Li₄¹⁰⁺ as a chain of two pairs: a lower bound from the local energy of a Jastrow function, built term by term from a shortlist

Two electrons move around these fixed nuclei, with positions (x, y, z) in bohr:
  1: charge 3 at (0, 0, −0.875)
  2: charge 3 at (0, 0, −0.375)
  3: charge 3 at (0, 0, 0.375)
  4: charge 3 at (0, 0, 0.875)
E is the ground-state energy. In atomic units, without the constant repulsion between the nuclei, H = −∇²/2 + V, where ∇ acts on the coordinates of both electrons, u is the distance between them, and V is 1/u plus the sum over electrons and nuclei of −(charge)/(distance). Write Δ for ∇².
A variational calculation with many Gaussians gives −33.203, a little above E (computed). The task is to prove a lower bound without a basis set.

Terms that are alike share a coefficient, and are written as sums:
  Σ is over all the nuclei
  Σ_A is over nuclei 1 and 4
  Σ_B is over nuclei 2 and 3
  Σ_K is over the pairs (1, 2) and (4, 3), 0.50 apart
Inside a sum, a is an electron's distance from the first nucleus and b from the second. So |∇a| = 1 and Δa = 2/a, and c = ∇a·∇b is the cosine of the angle between the directions to the two nuclei. Also r² = x² + y² + z². A term for one electron stands for its sum over both.
Terms for both electrons depend on u and, inside a sum, on the electrons' distances a₁ and a₂ from the nucleus, on Hylleraas's coordinates s = a₁ + a₂ and t = a₁ − a₂, and on the scalar product h of their positions measured from it. In those terms p = a₁a₂, and c is instead h/p, the cosine of the angle between the electrons. Then
  |∇s|² = 2, |∇t|² = 2, |∇u|² = 2, |∇h|² = (s² + t²)/2, ∇s·∇t = 0, ∇s·∇u = s(1 − c)/u, ∇s·∇h = sc, ∇t·∇u = t(1 + c)/u, ∇t·∇h = −tc, ∇u·∇h = −u, Δs = 2s/p, Δt = −2t/p, Δu = 4/u, Δh = 0.
They may also use w = z/(0.2 + r²), with a subscript for the electron.

The local energy of φ = exp(−S) is
  W = Hφ/φ = V + ΔS/2 − |∇S|²/2.
For any state ψ, integration by parts gives ⟨ψ|H − W|ψ⟩ = ∫|∇ψ − ψ∇φ/φ|²/2 ≥ 0, so E ≥ inf W (Barta's inequality). Here S must be finite inside the region. It may have cusps, but no kink across a surface, which would add a delta function to W. W is concave in the coefficients of S, so optimizing them is a convex problem with one constraint for each configuration, and only a few constraints are active. Adding a multiple of f to S changes W at the rate Δf/2 − ∇S·∇f. It can raise the best bound by at most its coefficient times the sum of these rates, weighted by the active constraints' Lagrange multipliers. Limits are for ε → 0⁺. Where W diverges, the constraint is that its leading coefficient is not negative, and the rates are those of that coefficient. The rates use the printed coefficients. Multipliers and optimized values are only computed. The multipliers add up to 1, apart from those where W diverges, and negligible ones are left out. “Proved” means that W ≥ the bound was verified for all configurations by interval arithmetic on boxes, with 1/r as a coordinate far away, and with each pole bounded through its coefficient. In six dimensions that is costly, so only the last S is proved. To keep it affordable, the optimization holds the coefficient of each pole at a nucleus above 0.036, and that of 1/u above 0.15. The proved bound is rounded down, and the gaps and the final percentage come from the printed energies.

Start with S = α Σ_A(a) + β Σ_B(a), a product of orbitals on all the nuclei. W's poles at the nuclei must not be negative, so α ≥ 3 and β ≥ 3. But far away all the ∇a are parallel, so |∇S|² tends to at least 288, and the best bound is only −144. S needs each cusp only near its own nucleus.

The first new term comes from a scan of logarithms and reciprocals of sums over the nuclei, with constants sized from the charges and the variational calculation. Every candidate in turn is added, with all the coefficients roughly optimized, and one is picked by how much of the gap to the computed E it closes, with a penalty for its length. The other candidates shown are sampled afterwards, favouring those that gain, but leaving out any that beat it or nearly tie.

Round 1. About 40 candidates are tried for a term γf, including these:
  f = ln(0.5 Σ_A(exp(−3a)) + Σ_B(exp(−3a))).
  f = ln(Σ(1/(2 + a)²)), for which, with m for the sum, ∇m = Σ((−2/(2 + a)³)∇a), Δm = Σ(6/(2 + a)⁴ − 4/(a(2 + a)³)) and Δf = Δm/m − |∇m|²/m².
  f = ln(Σ(1/(2 + a))), for which, with m for the sum, ∇m = Σ((−1/(2 + a)²)∇a), Δm = Σ(2/(2 + a)³ − 2/(a(2 + a)²)) and Δf = Δm/m − |∇m|²/m².
  f = ln(Σ(1/(2 + a)⁴)), for which, with m for the sum, ∇m = Σ((−4/(2 + a)⁵)∇a), Δm = Σ(20/(2 + a)⁶ − 8/(a(2 + a)⁵)) and Δf = Δm/m − |∇m|²/m².
  f = ln(Σ(1/(0.5 + a²))), for which, with m for the sum, ∇m = Σ((−2a/(0.5 + a²)²)∇a), Δm = Σ(8a²/(0.5 + a²)³ − 6/(0.5 + a²)²) and Δf = Δm/m − |∇m|²/m².
With all the coefficients optimized again:
  f | best γ | bound
  ln(0.5 Σ_A(exp(−3a)) + Σ_B(exp(−3a))) | −1.3 | −34.5
  ln(Σ(1/(2 + a)²)) | −10 | −37.3
  ln(Σ(1/(2 + a))) | −30 | −37.6
  ln(Σ(1/(2 + a)⁴)) | −3.1 | −36.8
  ln(Σ(1/(0.5 + a²))) | no gain (meaning under about 1% of what is left to gain)
Keep ln(0.5 Σ_A(exp(−3a)) + Σ_B(exp(−3a))), so that S = α Σ_A(a) + β Σ_B(a) + γ ln(0.5 Σ_A(exp(−3a)) + Σ_B(exp(−3a))).
Refined further, the optimum has γ ≈ −1.31, β ≈ −0.166 and α ≈ 0.746, and before rounding gives inf W ≈ −34.54 (computed), which leaves a gap of 1.3 to the computed E.
At the optimum, the active constraints are:
  (1) electron 1 at (−0.27, 0, 0.69), 0.33 from nucleus 4; electron 2 at (0.27, 0, −0.69), 0.33 from nucleus 1; u ≈ 1.5: multiplier 0.63
  (2) electron 1 at (−0.02, 0, 0.17), 0.21 from nucleus 3; electron 2 at (0.3, 0, −0.84), 0.30 from nucleus 1; u ≈ 1.1: multiplier 0.37
  (3) electron 1 at (ε, 0, 0.375), on nucleus 3; electron 2 at (0.23, 0, −0.82), 0.24 from nucleus 1; u ≈ 1.2: εW → β − 2.44γ − 3 (to three digits), multiplier 1

Later terms often gain nothing until others are there, so a larger search, which is not shown, first makes a shortlist. From about 210 simple terms, sized in the same way, it adds many to S, picking each to reduce the mean square of W's shortfall below a goal near the computed E. It then drops the least useful of them until nine are left, and repeats the adding and dropping twice more.
The later rounds go back to the S of round 1, and only decide in what order to add these terms, and when to stop. Each optimizes roughly with every unused one, then fully with the three that look best, and keeps the best of those. Their pairs are tried too, and the best pair is kept instead if it does clearly better and none of the three gains much alone. Only then are the pairs shown, without near-ties. A few other terms are drawn at random for comparison. They are never kept, and are left out if they nearly tie with the best of the three, or beat it.

Round 2. The shortlist has nine candidates for a term δf, and these look best:
  f = Σ_A(ln(2 + s + u)), Δf = Σ_A(4/(u(2 + s + u)) + 2s/(p(2 + s + u)) − 4/(2 + s + u)² − 2s(1 − c)/(u(2 + s + u)²)).
  f = ln(Σ(1/(0.5 + a²))).
  f = Σ_A(ln(0.5 + s + u)), Δf = Σ_A(4/(u(0.5 + s + u)) + 2s/(p(0.5 + s + u)) − 4/(0.5 + s + u)² − 2s(1 − c)/(u(0.5 + s + u)²)).
Others, for comparison:
  f = Σ(h/(2 + s)), Δf = Σ(−2hs/(p(2 + s)²) − 2sc/(2 + s)² + 4h/(2 + s)³).
  f = Σ_K(ln(a² + b²)), Δf = Σ_K(12/(a² + b²) − 4a²/(a² + b²)² − 4b²/(a² + b²)² − 8abc/(a² + b²)²).
With all the coefficients optimized again:
  f | rates at (1), (2), (3) | weighted sum | best δ | bound
  Σ_A(ln(2 + s + u)) | −1.4, 0.23, 0 | −0.80 | −0.35 | −34.47
  ln(Σ(1/(0.5 + a²))) | −0.34, −1.6, 0 | −0.81 | −0.43 | −34.31
  Σ_A(ln(0.5 + s + u)) | −2.1, 0.24, 0 | −1.2 | −0.17 | −34.46
  Σ(h/(2 + s)) | 3.7, −0.88, 0 | 2.0 | 0.013 | −34.52
  Σ_K(ln(a² + b²)) | −4.5, −4.7, 0 | −4.6 | −0.0065 | −34.52
Keep ln(Σ(1/(0.5 + a²))), so that S = α Σ_A(a) + β Σ_B(a) + γ ln(0.5 Σ_A(exp(−3a)) + Σ_B(exp(−3a))) + δ ln(Σ(1/(0.5 + a²))).
Refined further, the optimum has δ ≈ −0.431, γ ≈ −1.33, β ≈ −0.222 and α ≈ 0.417, and before rounding gives inf W ≈ −34.31 (computed), which leaves a gap of 1.1.
At the optimum, the active constraints are:
  (1) electron 1 at (−0.34, 0, 0.57), 0.39 from nucleus 3; electron 2 at (0.34, 0, −0.57), 0.39 from nucleus 2; u ≈ 1.3: multiplier 0.79
  (2) electron 1 at (−0.12, 0, 0.72), 0.20 from nucleus 4; electron 2 at (0.03, 0, −0.16), 0.22 from nucleus 2; u ≈ 0.89: multiplier 0.21
  (3) electron 1 at (ε, 0, 0.375), on nucleus 3; electron 2 at (0.23, 0, −0.82), 0.24 from nucleus 1; u ≈ 1.2: εW → β − 2.44γ − 3 (to three digits), multiplier 1.6

Round 3. The shortlist has eight candidates for a term ηf, and these look best:
  f = Σ_A(ln(2 + s + u)).
  f = Σ_B(1/(0.3 + a²)), Δf = Σ_B(8a²/(0.3 + a²)³ − 6/(0.3 + a²)²).
  f = z²/(0.3 + r²), Δf = 2/(0.3 + r²) − 14z²/(0.3 + r²)² + 8r²z²/(0.3 + r²)³.
Others, for comparison:
  f = Σ(t²/(2 + s + u)²), Δf = Σ(4/(2 + s + u)² − 4t²/(p(2 + s + u)²) − 8t²(2 + c)/(u(2 + s + u)³) − 4st²/(p(2 + s + u)³) + 12st²(1 − c)/(u(2 + s + u)⁴) + 24t²/(2 + s + u)⁴).
  f = Σ(t²u/(2 + s)³), Δf = Σ(4t²(2 + c)/(u(2 + s)³) + 4u/(2 + s)³ − 4t²u/(p(2 + s)³) + 6st²(c − 1)/(u(2 + s)⁴) − 6st²u/(p(2 + s)⁴) + 24t²u/(2 + s)⁵).
With all the coefficients optimized again:
  f | rates at (1), (2), (3) | weighted sum | best η | bound
  Σ_A(ln(2 + s + u)) | −1.9, 2.7, 0 | −0.93 | −0.091 | −34.23
  Σ_B(1/(0.3 + a²)) | 16, −26, 0 | 7.2 | 0.024 | −34.18
  z²/(0.3 + r²) | −1.4, 0.89, 0 | −0.92 | −0.083 | −34.25
  Σ(t²/(2 + s + u)²) | 0.38, −0.42, −0.16 | −0.044 | no gain
  Σ(t²u/(2 + s)³) | 0.092, 0.28, −0.14 | −0.093 | no gain
Keep Σ_B(1/(0.3 + a²)), so that S = α Σ_A(a) + β Σ_B(a) + γ ln(0.5 Σ_A(exp(−3a)) + Σ_B(exp(−3a))) + δ ln(Σ(1/(0.5 + a²))) + η Σ_B(1/(0.3 + a²)).
Refined further, the optimum has η ≈ 0.0235, δ ≈ −0.44, γ ≈ −1.29, β ≈ −0.103 and α ≈ 0.462, and before rounding gives inf W ≈ −34.18 (computed), which leaves a gap of 0.98.
At the optimum, the active constraints are:
  (1) electron 1 at (−0.284, 0.001, 0.632), 0.37 from nucleus 4; electron 2 at (0.284, 0, −0.63), 0.38 from nuclei 1 and 2; u ≈ 1.4: multiplier 0.51
  (2) electron 1 at (−0.07, 0, 0.23), 0.16 from nucleus 3; electron 2 at (0.46, 0, −0.76), 0.47 from nucleus 1; u ≈ 1.1: multiplier 0.49
  (3) electron 1 at (ε, 0, 0.875), on nucleus 4; electron 2 at (0.08, 0, −0.25), 0.15 from nucleus 2; u ≈ 1.1: εW → α − 2γ − 3 (to three digits), multiplier 0.76
  (4) electron 1 at (ε, 0, 0.375), on nucleus 3; electron 2 at (0.23, 0, −0.82), 0.24 from nucleus 1; u ≈ 1.2: εW → β − 2.44γ − 3 (to three digits), multiplier 0.33

Round 4. The shortlist has seven candidates for a term ζf, and these look best:
  f = Σ(h/(2 + s)³), Δf = Σ(−6hs/(p(2 + s)⁴) − 6sc/(2 + s)⁴ + 24h/(2 + s)⁵).
  f = w₁w₂.
  f = Σ_A(ln(2 + s + u)).
Another, for comparison:
  f = Σ_B(u²/(0.3 + s)²), Δf = Σ_B(12/(0.3 + s)² − 8s(1 − c)/(0.3 + s)³ − 4su²/(p(0.3 + s)³) + 12u²/(0.3 + s)⁴).
With all the coefficients optimized again:
  f | rates at (1), (2), (3), (4) | weighted sum | best ζ | bound
  Σ(h/(2 + s)³) | 0.27, 0.020, 0, 0 | 0.15 | 0.21 | −34.15
  w₁w₂ | 0.22, 5.3, 0, 0 | 2.7 | 0.029 | −34.10
  Σ_A(ln(2 + s + u)) | −1.5, −0.52, 0.23, 0 | −0.85 | −0.070 | −34.14
  Σ_B(u²/(0.3 + s)²) | −3.9, −1.1, 0, −0.85 | −2.8 | −0.014 | −34.15
Some pairs, as ζf + κg:
  f | g | best ζ, κ | bound
  w₁w₂ | Σ_A(ln(2 + s + u)) | 0.040, −0.082 | −34.04
  w₁w₂ | Σ(h/(2 + s)³) | 0.032, 0.24 | −34.07
  Σ_A(ln(2 + s + u)) | Σ(h/(2 + s)³) | −0.16, −0.27 | −34.14
Keep w₁w₂ and Σ_A(ln(2 + s + u)), so that S = α Σ_A(a) + β Σ_B(a) + γ ln(0.5 Σ_A(exp(−3a)) + Σ_B(exp(−3a))) + δ ln(Σ(1/(0.5 + a²))) + η Σ_B(1/(0.3 + a²)) + ζw₁w₂ + κ Σ_A(ln(2 + s + u)).
Refined further, the optimum has κ ≈ −0.0877, ζ ≈ 0.0408, η ≈ 0.0279, δ ≈ −0.4, γ ≈ −1.28, β ≈ −0.0945 and α ≈ 0.513, and before rounding gives inf W ≈ −34.04 (computed), which leaves a gap of 0.84.
At the optimum, the active constraints are:
  (1) electron 1 at (0.31, 0, 0.67), 0.37 from nucleus 4; electron 2 at (0.32, 0, −0.67), 0.38 from nucleus 1; u ≈ 1.3: multiplier 0.53
  (2) electron 1 at (0.02, 0, 0.24), 0.14 from nucleus 3; electron 2 at (0.5, 0, −0.82), 0.50 from nucleus 1; u ≈ 1.2: multiplier 0.28
  (3) electron 1 at (0.07, 0, 0.73), 0.16 from nucleus 4; electron 2 at (0, 0, 0.08), 0.30 from nucleus 3; u ≈ 0.65: multiplier 0.11
  (4) electron 1 at (−0.01, 0, 0.07), 0.31 from nucleus 3; electron 2 at (0.49, 0, 0.91), 0.49 from nucleus 4; u ≈ 0.98: multiplier 0.08
  (5) electron 1 at (ε, 0, 0.375), on nucleus 3; electron 2 at (0.23, 0, −0.82), 0.24 from nucleus 1; u ≈ 1.2: εW → β − 2.44γ − 3 (to three digits), multiplier 0.37
  (6) electron 1 at (ε², 0, 0.875), on nucleus 4; electron 2 at (0.0021 + ε², 0, 0.8761), 0.0024 from nucleus 4; u ≈ 0.0024: ε²W → α − 2γ + 0.499κ − 3 (to three digits), multiplier 0.61

Round 5. The shortlist has five candidates for a term νf, and these look best:
  f = Σ_A(ln(0.5 + s + u)).
  f = Σ_K(ab/(0.1 + a + b)), Δf = Σ_K(2a/(b(0.1 + a + b)) + 2b/(a(0.1 + a + b)) + 2c/(0.1 + a + b) − 2a(2 + c)/(0.1 + a + b)² − 2b(2 + c)/(0.1 + a + b)² + 4ab(1 + c)/(0.1 + a + b)³).
  f = Σ(h/(2 + s)³).
Another, for comparison:
  f = Σ_B(u²/(0.3 + s)), Δf = Σ_B(12/(0.3 + s) − 4s(1 − c)/(0.3 + s)² − 2su²/(p(0.3 + s)²) + 4u²/(0.3 + s)³).
With all the coefficients optimized again:
  f | rates at (1), (2), (3), (4), (5), (6) | weighted sum | best ν | bound
  Σ_A(ln(0.5 + s + u)) | −1.3, −0.27, 4.4, −2.7, 0, 2.0 | 0.72 | 0.11 | −34.03
  Σ_K(ab/(0.1 + a + b)) | −2.3, 2.2, 4.2, −0.067, 0.83, 0.83 | 0.67 | 0.11 | −34.01
  Σ(h/(2 + s)³) | −0.062, −0.12, −0.029, 0.086, 0, 0 | −0.063 | −0.57 | −34.02
  Σ_B(u²/(0.3 + s)) | 0.54, 2.5, 2.6, −4.4, −0.64, 0 | 0.68 | no gain
Some pairs, as νf + τg:
  f | g | best ν, τ | bound
  Σ_K(ab/(0.1 + a + b)) | Σ_A(ln(0.5 + s + u)) | 0.11, 0.0076 | −34.01
  Σ_K(ab/(0.1 + a + b)) | Σ(h/(2 + s)³) | 0.22, −0.99 | −33.93
  Σ(h/(2 + s)³) | Σ_A(ln(0.5 + s + u)) | −2.8, 1.2 | −33.85
Keep Σ(h/(2 + s)³) and Σ_A(ln(0.5 + s + u)), so that S = α Σ_A(a) + β Σ_B(a) + γ ln(0.5 Σ_A(exp(−3a)) + Σ_B(exp(−3a))) + δ ln(Σ(1/(0.5 + a²))) + η Σ_B(1/(0.3 + a²)) + ζw₁w₂ + κ Σ_A(ln(2 + s + u)) + ν Σ(h/(2 + s)³) + τ Σ_A(ln(0.5 + s + u)).
Refined further, the optimum has τ ≈ 1.21, ν ≈ −2.79, κ ≈ −2.6, ζ ≈ 0.0478, η ≈ 0.0289, δ ≈ −0.416, γ ≈ −1.25, β ≈ −0.00813 and α ≈ 0.716, and before rounding gives inf W ≈ −33.85 (computed), which leaves a gap of 0.65.
At the optimum, the active constraints with the largest multipliers, apart from those where W diverges, are:
  (1) electron 1 at (−0.19, 0, 0.75), 0.23 from nucleus 4; electron 2 at (0.01, 0, 0.02), 0.36 from nucleus 3; u ≈ 0.76: multiplier 0.27
  (2) electron 1 at (0.02, 0, 0.23), 0.15 from nucleus 3; electron 2 at (0.31, 0, −0.78), 0.32 from nucleus 1; u ≈ 1.1: multiplier 0.25
  (3) electron 1 at (−0.35, 0, 0.69), 0.40 from nucleus 4; electron 2 at (0.35, 0, −0.7), 0.39 from nucleus 1; u ≈ 1.6: multiplier 0.25
  (4) electron 1 at (0.47, 0, 0.65), 0.52 from nucleus 4; electron 2 at (0.47, 0, −0.65), 0.52 from nucleus 1; u ≈ 1.3: multiplier 0.18

Round 6. The shortlist has three candidates for a term ξf:
  f = z²/(0.3 + r²).
  f = Σ(h²/(0.3 + s)⁴), Δf = Σ((s² + t²)/(0.3 + s)⁴ − 8h²s/(p(0.3 + s)⁵) − 16hsc/(0.3 + s)⁵ + 40h²/(0.3 + s)⁶).
  f = Σ_K(ab/(0.1 + a + b)).
Others, for comparison:
  f = Σ_A(ln(0.3 + a)), Δf = Σ_A(2/(a(0.3 + a)) − 1/(0.3 + a)²).
  f = Σ(t²/((1 + s)(1 + u))), Δf = Σ(4/((1 + s)(1 + u)) − 4t²/(p(1 + s)(1 + u)) − 4t²(2 + c)/(u(1 + s)(1 + u)²) + 4t²/((1 + s)(1 + u)³) − 2st²/(p(1 + s)²(1 + u)) + 2st²(1 − c)/(u(1 + s)²(1 + u)²) + 4t²/((1 + s)³(1 + u))).
  f = Σ(1/(0.3 + s)), Δf = Σ(4/(0.3 + s)³ − 2s/(p(0.3 + s)²)).
  f = ln(1.5 Σ_A(exp(−4a)) + Σ_B(exp(−4a))).
With all the coefficients optimized again:
  f | best ξ | bound
  z²/(0.3 + r²) | 0.040 | −33.84
  Σ(h²/(0.3 + s)⁴) | −0.27 | −33.82
  Σ_K(ab/(0.1 + a + b)) | 0.13 | −33.77
  Σ_A(ln(0.3 + a)) | 0.074 | −33.83
  Σ(t²/((1 + s)(1 + u))) | −0.057 | −33.84
  Σ(1/(0.3 + s)) | no gain
  ln(1.5 Σ_A(exp(−4a)) + Σ_B(exp(−4a))) | −0.056 | −33.78
Keep Σ_K(ab/(0.1 + a + b)), so that S = α Σ_A(a) + β Σ_B(a) + γ ln(0.5 Σ_A(exp(−3a)) + Σ_B(exp(−3a))) + δ ln(Σ(1/(0.5 + a²))) + η Σ_B(1/(0.3 + a²)) + ζw₁w₂ + κ Σ_A(ln(2 + s + u)) + ν Σ(h/(2 + s)³) + τ Σ_A(ln(0.5 + s + u)) + ξ Σ_K(ab/(0.1 + a + b)).
Refined further, the optimum has ξ ≈ 0.132, τ ≈ 1.33, ν ≈ −3.13, κ ≈ −2.83, ζ ≈ 0.0487, η ≈ 0.0315, δ ≈ −0.528, γ ≈ −1.22, β ≈ −0.0505 and α ≈ 0.671, and before rounding gives inf W ≈ −33.77 (computed), which leaves a gap of 0.57.
At the optimum, the active constraints with the largest multipliers, apart from those where W diverges, are:
  (1) electron 1 at (0.16, 0, −0.33), 0.17 from nucleus 2; electron 2 at (−0.15, 0, 0.72), 0.22 from nucleus 4; u ≈ 1.1: multiplier 0.27
  (2) electron 1 at (0.54, 0, −0.52), 0.56 from nucleus 2; electron 2 at (0.54, 0, 0.52), 0.56 from nucleus 3; u ≈ 1.0: multiplier 0.27
  (3) electron 1 at (−0.35, 0, 0.64), 0.42 from nucleus 4; electron 2 at (0.35, 0, −0.64), 0.42 from nucleus 1; u ≈ 1.5: multiplier 0.2
  (4) electron 1 at (−0.08, 0, 0.69), 0.20 from nucleus 4; electron 2 at (0.01, 0, 0.04), 0.34 from nucleus 3; u ≈ 0.66: multiplier 0.14

Round 7. The shortlist has two candidates for a term θf:
  f = z²/(0.3 + r²).
  f = Σ(h²/(0.3 + s)⁴).
With all the coefficients optimized again:
  f | best θ | bound
  z²/(0.3 + r²) | −0.14 | −33.73
  Σ(h²/(0.3 + s)⁴) | −0.17 | −33.75
One pair, as θf + ωg:
  f | g | best θ, ω | bound
  z²/(0.3 + r²) | Σ(h²/(0.3 + s)⁴) | −0.17, −0.25 | −33.68
Keep z²/(0.3 + r²) and Σ(h²/(0.3 + s)⁴), so that S = α Σ_A(a) + β Σ_B(a) + γ ln(0.5 Σ_A(exp(−3a)) + Σ_B(exp(−3a))) + δ ln(Σ(1/(0.5 + a²))) + η Σ_B(1/(0.3 + a²)) + ζw₁w₂ + κ Σ_A(ln(2 + s + u)) + ν Σ(h/(2 + s)³) + τ Σ_A(ln(0.5 + s + u)) + ξ Σ_K(ab/(0.1 + a + b)) + θz²/(0.3 + r²) + ω Σ(h²/(0.3 + s)⁴).
Refined further, the optimum has ω ≈ −0.255, θ ≈ −0.177, ξ ≈ 0.384, τ ≈ 0.916, ν ≈ −2.92, κ ≈ −2.17, ζ ≈ 0.0508, η ≈ 0.0234, δ ≈ −0.4, γ ≈ −1.13, β ≈ −0.0197 and α ≈ 0.705, and before rounding gives inf W ≈ −33.68 (computed), which leaves a gap of 0.48.

With the coefficients rounded one at a time, optimizing the rest again, and with room left for the interval arithmetic,
  S = 0.71 Σ_A(a) − 0.03 Σ_B(a) − 1.111 ln(0.5 Σ_A(exp(−3a)) + Σ_B(exp(−3a))) − 0.4 ln(Σ(1/(0.5 + a²))) + 0.02 Σ_B(1/(0.3 + a²)) + 0.05w₁w₂ − 2.15 Σ_A(ln(2 + s + u)) − 3 Σ(h/(2 + s)³) + 0.9 Σ_A(ln(0.5 + s + u)) + 0.43 Σ_K(ab/(0.1 + a + b)) − 0.2z²/(0.3 + r²) − 0.26 Σ(h²/(0.3 + s)⁴)
is proved to give E ≥ −33.73. Without the electrons' repulsion the energy would be −34.80 (computed), so the bound recovers about 67% of what the repulsion adds.